Raising a lower bound with cutting planes, one fixed square at a time: one Ge–H σ bond and one unpaired electron of GeH at 2.60 Å

GeH, with its nuclei 2.60 Å apart along z. We keep 3 electrons in 3 atom-centred combinations of ROHF/def2-SVP orbitals of the doublet, and freeze the other 30. They are 1 = p(Ge→H), 2 = s(H), 3 = px(Ge).

Let a_p and b_p remove an up and a down electron from orbital p, and E_pq = a_p†a_q + b_p†b_q. Then H = Σ h_pq E_pq + ½ Σ (pq|rs) (E_pq E_rs − δ_qr E_ps) is defined by these rounded integrals, with h_pq = h_qp and (pq|rs) = (qp|rs) = (rs|pq). Any others are set to zero. That can drop small repulsion integrals, apart from their mean field, which we add to h. With that and the rounding, this H is only a model of the active space. Energies are in millihartree.
h11 = −805, h22 = −915, h33 = −756, h12 = −74
(11|11) = 367, (11|22) = 241, (11|33) = 315, (22|22) = 620, (22|33) = 187, (33|33) = 353
(12|12) = 7, (13|13) = 21
(11|12) = −4, (22|12) = −5, (33|12) = −8

E₀ is the lowest energy of this finite-basis H for N↑ = 2 up and N↓ = 1 down electrons. Write u_p = a_p†a_p and d_p = b_p†b_p for the occupations. ⟨H⟩ is linear in the moments, the expectation values of normal-ordered products, which make up the reduced density matrices (RDMs). As H is real, we can take the state to be real, so that a product and its adjoint have the same moment. Minimizing ⟨H⟩ over all values of the moments that meet a chosen set of necessary conditions is a semidefinite program, and gives a lower bound (the variational 2-RDM method, or bootstrap).

The N-representability conditions that we impose are:
- Sum rules: ⟨(N↑ − 2)X⟩ = ⟨(N↓ − 1)X⟩ = 0, where X is 1, a_p†a_q or b_p†b_q.
- Box bounds: a product of occupations has a moment between 0 and 1, and any other moment is within ±0.5.
- ⟨A†A⟩ ≥ 0 for each single operator A that is a product of one or two creators or annihilators.
- The square O†O has ⟨O†O⟩ ≥ 0 for every real combination O of the operators in a chosen basis, so that their moment matrix ⟨A†B⟩ is positive semidefinite. It has a block for each way of changing N↑ and N↓: a†a (with b†b and 1), a†b, b†a, aa, ba, bb, a†a†, a†b†, b†b†, a, b, a† and b†. Complete blocks give the P (pair), Q (hole pair) and G (particle–hole) conditions.

This H is small enough to diagonalize, so we do that first. To make a trial state, we take the main kets of the exact lowest state, and optimize and round their amplitudes. This trial state, which we don't normalize, gives an upper bound. In its kets, pq creates the singlet pair a_p†b_q† + a_q†b_p†, pp creates a_p†b_p†, and a lone p creates a_p†.
ψ = 50|12 3⟩ + 32|22 3⟩ + 17|11 3⟩ + 9|13 2⟩
Its energy is U ≈ −1833.719, and its correlation energy, counted from the determinant of its most occupied natural orbitals, is 39. The orbitals hold 0.87, 1.13 and 1.00 electrons. By the gap we mean U minus the lower bound, and by a gain or loss a rise or fall of the lower bound. We also solve with complete blocks beforehand, and use that bound and E₀ to judge our progress and decide when to stop.

We start with these operators in the basis:
Complete blocks: aa, ba, b†b†
The bound is then −1870.4.

Instead of enlarging the basis, we now add cutting planes: single conditions ⟨O†O⟩ ≥ 0, in which O has up to 4 terms with fixed coefficients. The most violated cut on a few operators is the lowest eigenvector of their moment matrix at the minimizer. We also try 1 − θ times that matrix plus θ times the trial state's, which favours an O that nearly annihilates ψ. The eigenvectors are scaled and rounded to integers.

If the square averages to −v at the minimizer and to s in ψ, then moving the minimizer a fraction v/(v + s) of the way to ψ satisfies the cut. So its gain has the ceiling gap × v/(v + s). At each step we search all the operators, in the basis or not, for small sets that give a violated cut, and shortlist up to ten by cheap estimates that use ψ. We make their cuts for θ = 0, 0.5, 0.8 and 0.95, and discard any that the minimizer satisfies. We try the rest by solving again, and keep the best. Those that we show or work through are picked afterwards: the winner, and a random sample that favours cuts from the same set. Choices are made before rounding, and ties or very near ties are broken arbitrarily. Gains, losses and computed bounds follow from the rounded gaps, so a very small gain or loss shows as zero. Moments, matrix entries, weights and other diagnostics are each rounded from unrounded values, so they can disagree in the last digits, or show as zero when small. Numbers are computed in floating point unless they are called proved. Proved bounds are rounded outwards, and the windows between them come from the printed numbers, as do percentages. By the minimizer we mean the optimal moments, taken near their analytic centre if they aren't unique.

The dual solution is a certificate: it writes ⟨H⟩ as the bound plus nonnegative terms, such as weighted squares. A term's slack is its value in ψ, so the slacks add up to the gap and show where the bound, or ψ, falls short. In a tight certificate, an operator's square can therefore have a large weight only if the operator nearly annihilates ψ. A certificate's split into squares isn't unique, so squares that we quote in different places can come from different splits.

Step 1. The gap is 36.7. We try 14 cuts, and show 5.
Slack in each block or other part of the certificate, leaving out any that rounds to zero: single operators 10.6, aa 8.4, ba 17.7.
Terms with most slack, taking at most one from each block: the square of a3a1 − 0.99 a3a2 with weight 52 has 8; the square of b1a3 − 0.89 b2a3 − 0.11 b3a2 + … with weight 47 has 8.
The minimizer has ⟨d2a1†a2⟩ = 0.17 (0.29 in ψ; coefficient −10 in ⟨H⟩, counting every term with this moment) and ⟨u2d2⟩ = 0.07 (0.18 in ψ). For A = a2†b2† and B = a1†b2†,
⟨A†A⟩ = 1 − ⟨u2⟩ − ⟨d2⟩ + ⟨u2d2⟩ = 0
⟨A†B⟩ = −⟨a1†a2⟩ + ⟨d2a1†a2⟩ = −0.259, ⟨B†B⟩ = 1 − ⟨u1⟩ − ⟨d2⟩ + ⟨u1d2⟩ = 0.363
In ψ, these entries are 0.0518; −0.125, 0.302.
θ | O | ⟨O†O⟩ | in ψ | ceiling | gain
0 | 2A + B | −0.67 | 0.009 | 36 | 21.9
0.95 | 5A + 2B | −3.7 | <0.01 | 37 | 25.6
0.95 | 5 a1†b1 − 5 a3†b3 + 4 a2†b1 + 2 a2†b2 | −17 | <0.1 | 37 | 4.1
0.8 | 4 a2†b1 − 3 a3†b3 + 2 a1†b1 | −6.5 | 0.03 | 37 | 5.1
0 | 2 a2†b1 − a2†b2 | −0.46 | 0.046 | 33 | 14.4
We keep the square of 5 a2†b2† + 2 a1†b2†. To see why a2†b2† and a1†b2† go together, note that a2†b2†|11 3⟩ = −a1†b2†|12 3⟩. These kets have amplitudes 17 and 50 in ψ, so they cancel in a2†b2† + 0.34 a1†b2†. Its square averages to 0.0017 in ψ, against 0.052 for a2†b2† alone.

Step 2. The gap is 11.12. We try 12 cuts, and show 8.
The minimizer has ⟨u2d1⟩ = 0.41 (0.30 in ψ) and ⟨a2†b3†b1a3⟩ = 0.08 (0.03 in ψ; coefficient 0 in ⟨H⟩). For A = a2†b1 and B = a3†b3,
⟨A†A⟩ = ⟨d1⟩ − ⟨u2d1⟩ = 0
⟨A†B⟩ = −⟨a2†b3†b1a3⟩ = −0.0817, ⟨B†B⟩ = ⟨d3⟩ − ⟨u3d3⟩ = 0.0163
In ψ, these entries are 0.0518; −0.02744, 0.01453.
θ | O | ⟨O†O⟩ | in ψ | ceiling | gain
0 | A + B | −0.15 | 0.011 | 10.4 | 0.08
0.8 | 3B + 2A | −0.83 | 0.009 | 11.0 | 0.08
0.95 | 5B + 3A | −2.0 | 0.01 | 11.1 | 0.07
0.8 | 4 a1†b2 − 3 a1†b1 | −1.6 | <0.01 | 11.1 | 4.93
0 | 2 a1†b2 − a1†b1 − a3†b3 | −0.48 | 0.035 | 10.4 | 4.93
0 | 3 a2†b1 − a2†b2 | −0.54 | <0.001 | 11.1 | 8.41
0.5 | 3 a2†b2† + 2 a2†b1† − a1†b2† | −1.1 | 0.01 | 11.0 | 6.18
0.5 | 3 a2†b2† + a2†b1† | −0.54 | <0.001 | 11.1 | 6.42
We keep the square of 3 a2†b1 − a2†b2. Note that a2†b1|11 3⟩ = a2†b2|12 3⟩. These kets have amplitudes 17 and 50 in ψ, so they cancel in a2†b1 − 0.34 a2†b2. Its square averages to 0 in ψ, against 0.052 for a2†b1 alone.

Step 3. The gap is 2.714. We try 17 cuts, and show 8.
Terms with most slack: the square of b1a3 − 0.97 b2a3 − 0.82 b3a1 − 0.04 b3a2 with weight 8.9 has 2.1.
The minimizer has ⟨b1†b2⟩ = 0.45 (0.39 in ψ; coefficient −148 in ⟨H⟩) and ⟨u2b1†b2⟩ = 0.204 (0.235 in ψ; coefficient −10 in ⟨H⟩). For A = a2†b1 and B = a2†b2,
⟨A†A⟩ = ⟨d1⟩ − ⟨u2d1⟩ = 0.1170
⟨A†B⟩ = ⟨b1†b2⟩ − ⟨u2b1†b2⟩ = 0.2478, ⟨B†B⟩ = ⟨d2⟩ − ⟨u2d2⟩ = 0.434
In ψ, these entries are 0.05184; 0.15247, 0.4484.
θ | O | ⟨O†O⟩ | in ψ | ceiling | gain
0 | 2A − B | −0.089 | 0.046 | 1.79 | 0.812
0.5 | 7A − 3B | −0.77 | 0.17 | 2.22 | 1.072
0.8 | 5A − 2B | −0.30 | 0.040 | 2.39 | 1.179
0.95 | 17A − 6B | −1.1 | 0.02 | 2.67 | 0.835
0.8 | 8 b1†b3 + 4 a1†a3 + 3 a2†a3 | −8.3 | 0.39 | 2.59 | 1.682
0.5 | a1†a3 + a2†a3 + b1†b3 + b2†b3 | −0.76 | 0.17 | 2.22 | 1.507
0 | a1†b2 + a2†b1 − a3†b3 | −0.41 | 0.006 | 2.67 | 1.965
0.5 | 2 a1†b2 − 2 a3†b3 + a2†b2 | −1.3 | <0.01 | 2.71 | 1.842
We keep the square of a1†b2 + a2†b1 − a3†b3. Note that a2†b1|11 3⟩ = −a1†b2|22 3⟩. These kets have amplitudes 17 and 32 in ψ, so they cancel in a2†b1 + 0.53 a1†b2. Its square averages to less than 0.00001 in ψ, against 0.052 for a2†b1 alone.

Step 4. The gap is 0.749. We try 10 cuts, and show 4.
Terms with most slack: the square of b3a3 + 0.24 b1a2 − 0.2 b1a1 − 0.17 b2a2 + … with weight 56 has 0.41.
The minimizer has ⟨a1†b1†b3a3⟩ = −0.021 (0.000 in ψ; coefficient 42 in ⟨H⟩) and ⟨u3d1⟩ = 0.39 (0.35 in ψ). For A = a1†b3 and B = a3†b1,
⟨A†A⟩ = ⟨d3⟩ − ⟨u1d3⟩ = 0.005
⟨A†B⟩ = −⟨a1†b1†b3a3⟩ = 0.021, ⟨B†B⟩ = ⟨d1⟩ − ⟨u3d1⟩ = 0
In ψ, these entries are 0; 0, 0.
θ | O | ⟨O†O⟩ | in ψ | ceiling | gain
0 | A − B | −0.037 | 0 | 0.75 | 0.427
0.5 | a1†b3 + a2†b3 − a3†b1 − a3†b2 | −0.30 | 0 | 0.75 | 0.504
0.95 | a1†b3 − a3†b2 | −0.084 | 0 | 0.75 | 0.427
0 | a2†b3 − a3†b1 − a3†b2 | −0.16 | 0 | 0.75 | 0.509
We keep the square of a2†b3 − a3†b1 − a3†b2.

Step 5. The gap is 0.240. We try 17 cuts, and show 3.
Slack by part: cuts 0.052, ba 0.188.
Terms with most slack: the square of b1a1 + 0.79 b3a3 + 0.6 b2a2 − 0.58 b1a2 + … with weight 34 has 0.11; the square of a1†b2 + a2†b1 − a3†b3 with weight 5.8 has 0.037.
The minimizer has ⟨b1†b2⟩ = 0.417 (0.388 in ψ; coefficient −148 in ⟨H⟩) and ⟨a1†a2⟩ = 0.433 (0.412 in ψ; coefficient −148 in ⟨H⟩). For A = a1†b1†, B = a1†b2† and C = a2†b2†,
⟨A†A⟩ = 1 − ⟨u1⟩ − ⟨d1⟩ + ⟨u1d1⟩ = 0.1799
⟨A†B⟩ = −⟨b1†b2⟩ + ⟨u1b1†b2⟩ = −0.2364, ⟨B†B⟩ = 1 − ⟨u1⟩ − ⟨d2⟩ + ⟨u1d2⟩ = 0.2977
⟨A†C⟩ = ⟨a1†b1†b2a2⟩ = 0.1169, ⟨B†C⟩ = −⟨a1†a2⟩ + ⟨d2a1†a2⟩ = −0.1544, ⟨C†C⟩ = 1 − ⟨u2⟩ − ⟨d2⟩ + ⟨u2d2⟩ = 0.076
In ψ, these entries are 0.18368; −0.23534, 0.30152; 0.0976, −0.12502, 0.0518.
θ | O | ⟨O†O⟩ | in ψ | ceiling | gain
0 | 2A + 2B + C | −0.055 | 0.0002 | 0.239 | 0.134
0.95 | 26 a2†b1 − 9 a2†b2 | −0.68 | 0.011 | 0.236 | 0.162
0.8 | 7 a2†b2† + 3 a1†b2† | −0.087 | 0.0029 | 0.232 | 0.184
We keep the square of 7 a2†b2† + 3 a1†b2†.

With 5 cuts, the bound is −1833.775 and the gap is 0.056. We stop here, because the gap meets our target of 0.057. We did try 18 more cuts, which would have gained up to 0.014, but we leave them out. These are the cuts' weights in the final certificate, and what each is now worth:
step | gain when added | weight now | loss if removed now
1 | 25.6 | 0 | 0.000
2 | 8.41 | 28 | 10.39
3 | 1.965 | 4.2 | 1.171
4 | 0.509 | 4.9 | 0.355
5 | 0.184 | 3.4 | 0.184
Putting the cuts' terms into the basis instead (9 more operators), so that the solver can choose the coefficients, leaves a gap of 0.005.

For comparison, we can always take the most violated cut that we find, with θ = 0. That gives these cuts and gaps: a1†a3 + a2†a3 + b1†b3 + b2†b3 → 34.1; 2 a2†b1 + a1†b1 → 24.94; a1†b1† + a1†b2† + a2†b2† → 14.17; a1†b3 + a2†b3 − a3†b2 → 11.42; 2 a2†b1 − a2†b2 → 5.71. After as many cuts, the search above had 0.056.

Completing every block, which gives all of P, Q and G, would leave a gap of 0.005. Adding the T1 and T2 conditions as well, ⟨O†O + OO†⟩ ≥ 0 for every cubic O, would leave 0.005.

For a proof in whole numbers, we take the conditions that we chose, and leave out operators or split blocks wherever that loses little. We then search for whole numbers near their sum-of-squares certificate for 10⟨H⟩, by lattice reduction and simulated annealing. Each Gram matrix Z below is given by its lower triangle. It is positive semidefinite, since in Gaussian elimination every pivot is positive, and so Σ Z_AB ⟨A†B⟩ ≥ 0.

b2a2: 2365
b1a2: −854 654
b3a3: −55 −55 568
b2a1: −870 70 0 519
b1a1: 115 −167 210 −31 280
Pivots: 2365, 346, 551, 17, 0.74

b3a1: 816
b3a2: −207 78
b1a3: 210 −45 58
b2a3: −45 0 −16 9
Pivots: 816, 25, 1.3, 1.0

Single squares, with |O|² = O†O: 520|a3†b1|² + 1337|a2†b3|² + 271|3 a2†b1 − a2†b2|² + 45|a1†b2 + a2†b1 − a3†b3|² + 55|a2†b3 − a3†b1 − a3†b2|² + 33|7 a2†b2† + 3 a1†b2†|²
Sum rules: (N↑ − 2)(−6325 + 1705 u1 − 160 a1†a2 + 635 u2 + 1235 u3 + 3667 d1 − 18 b1†b2 + 1916 d2 + 2611 d3) + (N↓ − 1)(−3775 − 277 u1 + 254 a1†a2 + 573 u2 + 465 d1 − 160 b1†b2 − 663 d2)
Subtract the averages of all these from 10⟨H⟩. For example, these coefficients of 10⟨H⟩ split as follows:
⟨a1†a2⟩: −1480 = −1386 (single squares) − 94 (sum rules)
⟨b1†b2⟩: −1480 = −1516 (single squares) + 36 (sum rules)
⟨u3a1†a2⟩: −160 = −160 (sum rules)
⟨a1†b2†b1a2⟩: 140 = 140 (ba)
⟨d2a1†a2⟩: −100 = 1386 (single squares) − 1740 (ba) + 254 (sum rules)
⟨a1†b3†b1a3⟩: 420 = 420 (ba)
⟨u2b1†b2⟩: −100 = 1626 (single squares) − 1708 (ba) − 18 (sum rules)
⟨u3b1†b2⟩: −160 = −110 (single squares) − 32 (ba) − 18 (sum rules)
The remainder is −18339 + 396⟨u3d3⟩ + 2538⟨d1d2⟩ + 2475⟨d1d3⟩ + 2533⟨d2d3⟩, which by the box bounds is at least −18339.
So E₀ ≥ −18339/10. The computed bound was −1833.775, so this shorter proof gives up 0.125.

With the trial state, we have proved −1833.900 ≤ E₀ ≤ −1833.719, a window of 0.181, or 0.46% of ψ's correlation energy. Our earlier diagonalization gave E₀ ≈ −1833.724, so the lower bound is off by 0.176 and the upper by 0.005.